Boundary terms in a cluster bound for the extended Hubbard model of poly(2,6-pyridinylene amine)

An infinite chain of C5H4N2 units is modelled by one π orbital on each of the sites A, C, D, E, F (carbon); B (imine nitrogen); G (NH). Each cell's bonds, with the far end's cell offset in brackets, are of four types:
  α: A–B, B–C, with t = 2.4
  β: A–F, C–D, with t = 2.4
  γ: D–E, E–F, with t = 2.4
  δ: C–G, G–A(1), with t = 2.1
Coordination numbers are 3 for A and C, and 2 for B, D, E, F and G.

  H = Σ_bonds [−t T_ij + V q_i q_j] + Σ_sites [(U/2) q_i² + ε q_i],

with T_ij = Σ_σ (c†_iσ c_jσ + h.c.) and q_i = n_i − Z_i. Here V = 4 and U = 10; ε = 0, Z = 1 on A, C, D, E and F; ε = −1.2, Z = 1 on B; ε = −1, Z = 2 on G. Energies are in eV. There are n = 8/7 electrons per site, or 8 per cell, and e is the ground-state energy per site.

Take the cluster B0 C0 D0 E0 F0 G0, with sites numbered 1 to 6 in that order. Sites are named by position, so B1 is site B of cell 1. Which equalities between the means of equivalent operators raise its lower bound on e most, once the weights of H's own terms are optimized?

Bounds are rounded outwards (lower ones down, upper ones up). Gaps and percentages come from the printed numbers.

Averaging a ground state over the lattice's symmetries keeps its energy and gives equivalent terms equal means. The equivalent sites are A ~ C and D ~ F. So if a cluster operator h has the same total coefficient, for each type of term, as one cell of H − μ Σ q_i, then 7e = ⟨h⟩, which is at least the lowest level λ of h over all sectors of particle number and Sᶻ. Each bound has its own best μ, and a cluster's means refer to a mixture of the lowest states of h with the right density. The cluster has the bonds α 12, β 23, γ 34 45, δ 26. Equal weights give
  h = −4.8(T_12 + T_23) − 2.4(T_34 + T_45) − 4.2 T_26 + 10 q_2² + 5(q_1² + q_3² + q_4² + q_5² + q_6²) + 8(q_1 q_2 + q_2 q_3 + q_2 q_6) + 4(q_3 q_4 + q_4 q_5) − 1.2 q_1 − q_6 − μ[(q_1 + q_3 + q_4 + q_5 + q_6) + 2 q_2],
and e ≥ −2.1070 at μ ≈ 0.78. The largest sector has 400 states. Some of the means that should agree are (uncertified)
  q_3² 0.307, q_5² 0.198;
  T_34 0.970, T_45 1.355;
  q_3 q_4 −0.132, q_4 q_5 −0.174.
The optimized weights, at μ = 0.04, round to
  h = −4.8 T_12 − 4.8 T_23 − 2.77 T_34 − 2.03 T_45 − 4.2 T_26 + 10 q_2² + 5 q_1² + 10.47 q_3² − 0.47 q_5² + 5 q_4² + 5 q_6² + 8 q_1 q_2 + 8 q_2 q_3 + 7.59 q_3 q_4 + 0.41 q_4 q_5 + 8 q_2 q_6 − 1.24 q_1 − 1.04 q_6 − 0.08 q_2 − 0.15 q_3 + 0.07 q_5 − 0.04 q_4.
With 0, 1, 2, … electrons the lowest levels are about 93.52, 48.60, 19.48, 4.90, −4.34, −10.46, −14.203, −14.201, −14.190, −8.84, −0.12, 20.72, 52.56. The proved minimum gives e ≥ −14.2032/7 ≥ −2.0291. A separate certificate, not shown, has less rounded coefficients, and its own minimum over all particle numbers gives −2.0286.

Upper bounds come from trial states. Uncorrelated sites, filled at random so as to minimize just the on-site terms, have energy 0. A Hartree–Fock state (local spins up to 0.21, hardly any net spin) gives e ≤ −1.5387. Matrix-product states of bond dimension 16, 40 and 100 give e ≤ −1.7644, −1.8066 and −1.8088. A gap is the distance from a lower bound to −1.8088, relative to the energy 1.8088 gained over the uncorrelated sites.

If operators O₁ and O₂ are equivalent in the lattice, a multiple of O₁ − O₂ may be added to h, and the best one forces ⟨O₁⟩ = ⟨O₂⟩. We write S_i for the spin at i, P_ij = c†_i↑ c†_i↓ c_j↓ c_j↑ + h.c., X_ij = Σ_σ (c†_iσ c_jσ + h.c.)(n_i,−σ − ½), S_ij = ½ c†_i σ c_j + h.c. (σ being the Pauli matrices) and R_kij = c†_k↑ c†_k↓ (c_i↓ c_j↑ + c_j↓ c_i↑) + h.c. For the five types of operator whose means disagree most, among simple ones on up to three orbitals, imposing just the most violated relation gives
  X_31 − X_51, with mean 0.198: e ≥ −1.9827;
  q_5 T_13 − q_3 T_15, with mean 0.116: e ≥ −2.0104;
  S_3·S_15 − S_5·S_13, with mean 0.115: e ≥ −1.9881;
  q_5² T_14 − q_3² T_14, with mean 0.114: e ≥ −2.0071;
  X_13 − X_15, with mean 0.090: e ≥ −2.0202.
Each step below makes such trials and keeps the best, reoptimizing all coefficients. An arrow is a translation, and ~ another symmetry.
step | O₁ | O₂ | their sites | ⟨O₁⟩, ⟨O₂⟩ before | both after | lower bound | its rise as a share of the starting gap
1 | X_31 | X_51 | D0 B0 ~ F0 B0 | 0.105, −0.093 | 0.050 | −1.9827 | 21%
2 | S_3·S_15 | S_5·S_13 | D0 B0 F0 ~ F0 B0 D0 | 0.001, −0.064 | −0.028 | −1.9701 | 5.7%
3 | q_1 q_3 | q_1 q_5 | B0 D0 ~ B0 F0 | 0.053, 0.014 | 0.039 | −1.9658 | 2.0%
4 | S_1·S_3 | S_1·S_5 | B0 D0 ~ B0 F0 | 0.061, 0.036 | 0.053 | −1.9632 | 1.2%
5 | R_513 | R_315 | F0 B0 D0 ~ D0 B0 F0 | 0.014, −0.006 | 0.003 | −1.9623 | 0.4%
6 | S_5·S_14 | S_3·S_14 | F0 B0 E0 ~ D0 B0 E0 | 0.017, −0.001 | 0.008 | −1.9617 | 0.3%
7 | S_3·S_45 | S_5·S_34 | D0 E0 F0 ~ F0 D0 E0 | 0.012, 0.001 | 0.006 | −1.9615 | 0.1%
8 | T_13 | T_15 | B0 D0 ~ B0 F0 | 0.026, 0.006 | 0.018 | −1.9614 | 0.05%
9 | P_15 | P_13 | B0 F0 ~ B0 D0 | −0.003, −0.010 | −0.007 | −1.9608 | 0.3%
10 | R_514 | R_314 | F0 B0 E0 ~ D0 B0 E0 | 0.007, −0.003 | 0.001 | −1.9606 | 0.1%
11 | X_43 | X_45 | E0 D0 ~ E0 F0 | −0.016, −0.026 | −0.021 | −1.9604 | 0.1%
12 | X_13 | X_15 | B0 D0 ~ B0 F0 | 0.015, 0.005 | 0.010 | −1.9603 | 0.05%

At step 4 the largest mismatch, 0.032 between T_13 and T_15, would have gained 0.0003, against 0.0026 for the one kept.

Optimizing the weights of H's terms imposes 4 relations and gives −2.0286. Whole families, with Y_ij = Σ_σ (c†_iσ c_jσ + h.c.)(n_i,−σ − n_j,−σ)², add to that:
family | more relations | lower bound | share of that gap closed
+ X_ij | 5 | −1.9775 | 23%
+ S_k·S_ij | 5 | −1.9871 | 19%
+ q_k² T_ij | 5 | −2.0020 | 12%
+ q_k T_ij | 5 | −2.0082 | 9.3%
+ R_kij | 5 | −2.0144 | 6.5%
+ q_k² S_i·S_j | 5 | −2.0179 | 4.9%
+ q_i q_j | 1 | −2.0214 | 3.3%
+ S_i·S_j | 2 | −2.0223 | 2.9%
+ P_ij | 2 | −2.0245 | 1.9%
+ q_i q_j² | 5 | −2.0253 | 1.5%
+ q_k S_i·S_j | 5 | −2.0258 | 1.3%
+ T_ij | 1 | −2.0266 | 0.9%
+ q_i² q_j² | 2 | −2.0282 | 0.2%
+ q_k q_i q_j | 1 | −2.0282 | 0.2%
+ Y_ij | 2 | −2.0284 | 0.1%
+ the families on up to two orbitals together | 20 | −1.9656 | 29%
+ the families on up to three orbitals together | 51 | −1.9583 | 32%
The first eight families' largest mismatches at the optimized weights are X_31 0.105 against X_51 −0.093; S_3·S_15 0.034 against S_5·S_13 −0.081; q_5² T_14 −0.084 against q_3² T_14 −0.198; q_5 T_13 0.050 against q_3 T_15 −0.066; R_513 0.042 against R_315 −0.016; q_1² S_4·S_5 −0.085 against q_1² S_3·S_4 −0.109; q_1 q_3 0.030 against q_1 q_5 −0.020; S_4·S_5 −0.269 against S_3·S_4 −0.299.
The last row took 1 s from a warm start, and the twelve chosen relations reach 97% of its gain over their starting point.

The gap 0.1495 of the best bound splits among the terms of H by the difference of their uncertified means:
term | coefficient per site | mean in the bound | in the best trial state | part of the gap
q_i² on A and C | 10/7 | 0.4061 | 0.3693 | −0.053
q_i² on B | 5/7 | 0.3837 | 0.3618 | −0.016
q_i on B | −6/35 | 0.1881 | 0.1306 | 0.010
q_i² on D and F | 10/7 | 0.3163 | 0.3484 | 0.046
q_i² on E | 5/7 | 0.3438 | 0.3490 | 0.004
q_i² on G | 5/7 | 0.1239 | 0.1081 | −0.011
q_i on G | −1/7 | −0.1205 | −0.1055 | −0.002
T_ij on α bonds | −24/35 | 1.4911 | 1.1791 | 0.214
q_i q_j on α bonds | 8/7 | −0.2591 | −0.1896 | 0.079
T_ij on β bonds | −24/35 | 0.8743 | 1.1736 | −0.205
q_i q_j on β bonds | 8/7 | −0.1283 | −0.1844 | −0.064
T_ij on γ bonds | −24/35 | 1.2139 | 1.2151 | −0.001
q_i q_j on γ bonds | 8/7 | −0.1807 | −0.1905 | −0.011
T_ij on δ bonds | −0.6 | 0.6763 | 0.4633 | 0.128
q_i q_j on δ bonds | 8/7 | −0.0648 | −0.0369 | 0.032

Result: −1.9583 ≤ e ≤ −1.8088 eV, a gap of 8.3%. The lower bound comes from adding the families on up to three orbitals together, by a separate certificate that is not shown. The best mean-field energy found, −1.5387, is too high by 0.2701 to 0.4196.